Delsarte–Yudin and Cohn–Woo three-point bounds for 12 particles on the sphere S⁹ with the Coulomb repulsion 1/r

N = 12 classical particles lie on the unit sphere in ℝ¹⁰, and r is the chord between two. The energy E sums 1/r over all 66 pairs, and E₀ is its minimum.

Bounds are rounded outwards (lower ones down, upper ones up). The percentages that pairs and triples leave or close come from the printed bounds.

With t = x·y = 1 − r²/2, a pair has f(t) = 1/(2 − 2t)^(1/2). The zonal polynomials of S⁹ are P₁ = t, P₂ = (10t² − 1)/9, P₃ = (4t³ − t)/3, P₄ = (56t⁴ − 24t² + 1)/33, … By the addition theorem, each structure factor S_k = 1 + (1/6) Σ_pairs P_k(t) is a sum of squares. For h = Σ c_k P_k,
E = 72 c₀ − 6 h(1) + Σ_pairs (f − h) + 6 Σ_(k≥1) c_k S_k,
so E₀ ≥ 72 c₀ − 6 h(1) if h ≤ f and c₁, c₂, … ≥ 0.

Where should h touch f? The uniform moments are ⟨t^j⟩ = 0, 1/10, 0, … If S₁ to S_m vanished, a particle's 11 partners would have Σ t^j = 12⟨t^j⟩ − 1 = −1, 1/5, −1, … up to j = m. Rule m, the Gauss or Radau quadrature for these sums, puts w partners at each root t of a polynomial. As f's derivatives are nonnegative, its Hermite interpolant there is an h ≤ f. Each has c_k ≥ 0, and proves E₀ ≥ 6 Σ w f. The last column is the rule's own 1 + Σ w P_(m+1)(t), which no real configuration can make negative. All entries are calculated from the unrounded t and w.
m | polynomial | t (w) | f(t) | lower bound | S_(m+1)
1 | 11t + 1 | −1/11 (11) | 0.6770 | 44.682 | −0.12
2 | (t + 1)(25t + 2) | −1 (0.13), −2/25 (10.87) | 0.5000, 0.6804 | 44.7661 | 1.2
At m = 3, 5t² + 45t + 4 has a root outside (−1, 1). Rule 2 has S₄ = 1.4, S₅ = 0.75, S₆ = 1.0, S₇ = 0.93, S₈ = 1.2, and nothing negative up to k = 14, so by duality those degrees add nothing.

For an explicit h of degree 2, round the nodes to −1, −0.1, −0.1 (doubled where h is tangent). Calculated unrounded and shown to 6 decimals, f's divided differences are
order 0: 0.5, 0.6742, 0.6742
order 1: 0.193555, 0.306454
order 2: 0.125443
h = 0.5 + 0.193555(t + 1) + 0.125443(t + 1)(t + 0.1)
= 0.7061 + 0.331543t + 0.125443t²
= 0.718644 + 0.331543 P₁ + 0.112899 P₂.
Here f − h = (t + 1)(t + 0.1)² f⁽³⁾(ξ)/6 ≥ 0, h(1) = 1.163086 and E₀ ≥ 44.763.

Could real particles follow rule 2? Call its shells A, B. The polynomials ℓ_a = Σ ℓ_ak P_k that are 1 on shell a and 0 on the others are −0.087 − 1.087 P₁, 1.087 + 1.087 P₁. Sums of their products would be uniform averages, so a pair in shell c, at t, would carry 12 Σ ℓ_ak ℓ_bk P_k(t)/n_k − ℓ_a(1)δ_bc − ℓ_b(1)δ_ac triangles with the other sides a and b, where n_k = 1, 10 counts harmonics. The table uses the unrounded t and ℓ.
ab on c | Gram determinant | count
AA on A | −4 | 1.021
AB on A | −1.166 | −1.89
BB on A | −0.026 | 12.76
AA on B | −1.166 | −0.023
AB on B | −0.026 | 0.153
BB on B | 0.98 | 9.716
The count is negative for AB on A and AA on B. The count is positive, although a negative determinant forbids the triangle, for AA on A, BB on A and AB on B.

For three distinct particles x, y, z let u = x·y, v = x·z, p = y·z − uv and q = (1 − u²)(1 − v²). The zonal polynomials of the azimuths about x become Q₀ = 1, Q₁ = p, Q₂ = (9p² − q)/8, Q₃ = (11p³ − 3pq)/8, Q₄ = (143p⁴ − 66p²q + 3q²)/80, Q₅ = (39p⁵ − 26p³q + 3pq²)/16, … Averaged over triples, M_k[i, j] = 10⟨u^i v^j Q_k⟩ + ⟨u^(i+j) (1 − u²)^k⟩ is positive semidefinite, by the same addition theorem, and the Gram determinant requires q ≥ p². A semidefinite program adds this up to total degree D, and interval arithmetic verifies its bound.
D | moments | nearest shells t (w) with w > 0.06, uncertified | lower bound | seconds
4 | 10 | −1 (0.1), −0.1 (6.5), −0.05 (4.3) | 44.7785 | 0.1
6 | 22 | −0.81 (0.2), −0.09 (9.2), 3×10⁻⁵ (1.6) | 44.7894 | 0.3
8 | 40 | −0.97 (0.1), −0.16 (4.7), −0.03 (6.1), 0.1 (0.1) | 44.8038 | 0.2
10 | 66 | −1 (0.1), −0.15 (5.3), −0.02 (5.5), 0.15 (0.1) | 44.8046 | 1.2
12 | 101 | −1 (0.1), −0.15 (5.5), −0.02 (5.2), 0.1 (0.2) | 44.8052 | 2.6
14 | 146 | −1 (0.1), −0.15 (5.1), −0.04 (5.1), 0.06 (0.7) | 44.8054 | 7.8

The best of 1000 numerical descents has, numerically, the same distances around every particle. Its pairs lie at t = −1/5 (×30), 0 (×36), where f = 0.6455, 0.7071. Its verified energy gives 44.8054 ≤ E₀ ≤ 44.8208. Random positions average 48.904, so the correlation energy (the amount that the upper bound saves) is 4.083. Pairs alone leave 1.3% of the correlation energy. Triples close 22.7% of that at D = 4, 42.6% at D = 6, 68.9% at D = 8, 70.4% at D = 10, 71.5% at D = 12 and 71.8% at D = 14, leaving 0.38%.

At D = 8 the gain over pairs (uncertified) falls to 25% without M₁ and 14% without M₂. It stays above 95% without any one of q ≥ p², M₀, M₃ and M₄. At D = 14, S₁ to S₄ are 0, 0.017, 1.2, 1.3 in the relaxed optimum (where 0 means under 10⁻⁴) and 0, 0, 1.3, 1.2 in the trial. On the trial, the certificate's slack comes from M₂ (87%), penalized triangles (13%) and smaller terms (under 1%). No pair's slack can exceed the gap, so interval bounds on it show that a ground state has every r ≥ 0.53.